Sharing out the kinetic energy in H₁₄¹³⁺ as a bicapped hexagonal antiprism

Nuclei 1–6 (charge 1) are at height z = 0.3, 0.5 from the z axis, at azimuths 0°, 60°, …, 300°; nuclei 7–12 (charge 1) are at height z = −0.3, 0.5 from the z axis, at azimuths 30°, 90°, …, 330°; nucleus 13 (charge 1) is at (0,0,0.7); nucleus 14 (charge 1) is at (0,0,−0.7). They are held fixed. An electron in ℝ³, at distances r₁, …, r₁₄ from them, has H = −½Δ − 1/r₁ − … − 1/r₁₄ in atomic units. How well do fragments of fewer than 14 nuclei bound its ground energy E from below?

Bounds are rounded outwards (lower ones down, upper ones up). Gaps, and the percentages of them closed, come from the printed bounds.

The point group D₆d makes the sites within {1–12} and {13,14} equivalent. The distances are
site | to 1–12 | to 13,14
1 | 0.5 (×2), 0.653 (×2), 0.866 (×2), 0.927 (×2), 1, 1.14 (×2) | 0.640, 1.12
13 | 0.640 (×6), 1.12 (×6) | 1.4

If H is an average of Hamiltonians with charges on fewer sites, E is at least the average of their ground energies, since H's ground state is a trial state for each of these fragments. If each fragment's weight is shared among its images under D₆d, it's enough to match the total charges 12 on {1–12} and 2 on {13,14}. Single atoms do best with charge 14 each and the weights 6/7 and 1/7, which gives E ≥ −98. For more sites, a search with linear programs picks weights, and charges in steps of 1. Beyond pairs it skips some sets of sites, favouring the most spread out. Pairs are certified in spheroidal coordinates, larger fragments by Birman–Schwinger.

With nearest-neighbour pairs:
−½Δ − 7/r₁ − 7/r₂ (sites 0.5 apart) ≥ −41.49, weight 5/7
−½Δ − 7/r₁ − 7/r₁₃ (sites 0.640 apart) ≥ −37.12, weight 2/7
The charges add up: (5/7)(14) + (2/7)(7) = 12 on {1–12}; (2/7)(7) = 2 on {13,14}. So E ≥ −(5/7)(41.49) − (2/7)(37.12) ≥ −40.25.

With all pairs:
−½Δ − 7/r₁ − 7/r₉ (sites 1.14 apart) ≥ −30.79, weight 6/7
−½Δ − 7/r₁₃ − 7/r₁₄ (sites 1.4 apart) ≥ −29.54, weight 1/7
The charges add up: (6/7)(14) = 12 on {1–12}; (1/7)(14) = 2 on {13,14}. So E ≥ −(6/7)(30.79) − (1/7)(29.54) ≥ −30.62.

With triples:
−½Δ − 5/r₁ − 5/r₄ − 5/r₈ (sites 1, 0.927, 0.927 apart) ≥ −24.68, weight 8/15
−½Δ − 4/r₁ − 4/r₄ − 4/r₁₄ (sites 1, 1.12, 1.12 apart) ≥ −16.81, weight 1/3
−½Δ − 5/r₁ − 5/r₄ − 5/r₁₄ ≥ −23.00, weight 2/15
The charges add up: (8/15)(15) + (1/3)(8) + (2/15)(10) = 12 on {1–12}; (1/3)(4) + (2/15)(5) = 2 on {13,14}. So E ≥ −(8/15)(24.68) − (1/3)(16.81) − (2/15)(23.00) ≥ −21.84.

With quadruples:
−½Δ − 3/r₁ − 3/r₃ − 3/r₅ − 4/r₁₄ (sites 0.866, 0.866, 1.12, 0.866, 1.12, 1.12 apart) ≥ −17.46, weight 1/2
−½Δ − 3/r₁ − 3/r₄ − 3/r₈ − 3/r₁₁ (sites 1, 0.927, 0.927, 0.927, 0.927, 1 apart) ≥ −16.27, weight 1/8
−½Δ − 4/r₁ − 4/r₄ − 4/r₈ − 4/r₁₁ ≥ −23.32, weight 3/8
The charges add up: (1/2)(9) + (1/8)(12) + (3/8)(16) = 12 on {1–12}; (1/2)(4) = 2 on {13,14}. So E ≥ −(1/2)(17.46) − (1/8)(16.27) − (3/8)(23.32) ≥ −19.51.

All 14 nuclei together, with 17 Sturmian shells each, give −18.3752 ≤ E ≤ −18.3734 in 3.7 s. Gaps are measured from −18.3734.
fragments | site sets tried | lower | gap/(−E) | previous gap closed | added time
atoms | 2 | −98 | 433% | – | –
nearest-neighbour pairs | 2 | −40.25 | 119% | 73% | 70 ms
all pairs | 9 | −30.62 | 67% | 44% | 0.3 s
triples | 5 | −21.84 | 19% | 72% | 8.7 s
quadruples | 6 | −19.51 | 6.2% | 67% | 17 s

By weight, the chosen pairs are 1.18 apart, against 0.852 over all 91 pairs. Searching again without one pair and its equivalents takes −30.62 to −31.46 for {1,9} and −30.83 for {13,14}. The pair bound lets each fragment choose its own state, with these uncertified moments:
state | ⟨−½Δ⟩ | ⟨1/r⟩ at 1–12 | ⟨1/r⟩ at 13,14
{1,9}, charges 7, 7 | 23.8 | 3.90 | –
{13,14}, charges 7, 7 | 24.3 | – | 3.85
all 14 | 3.4 | 1.58 | 1.39
On average they pay 23.9 of kinetic energy for 54.5 of attraction, where the real state pays 3.4 for 21.8.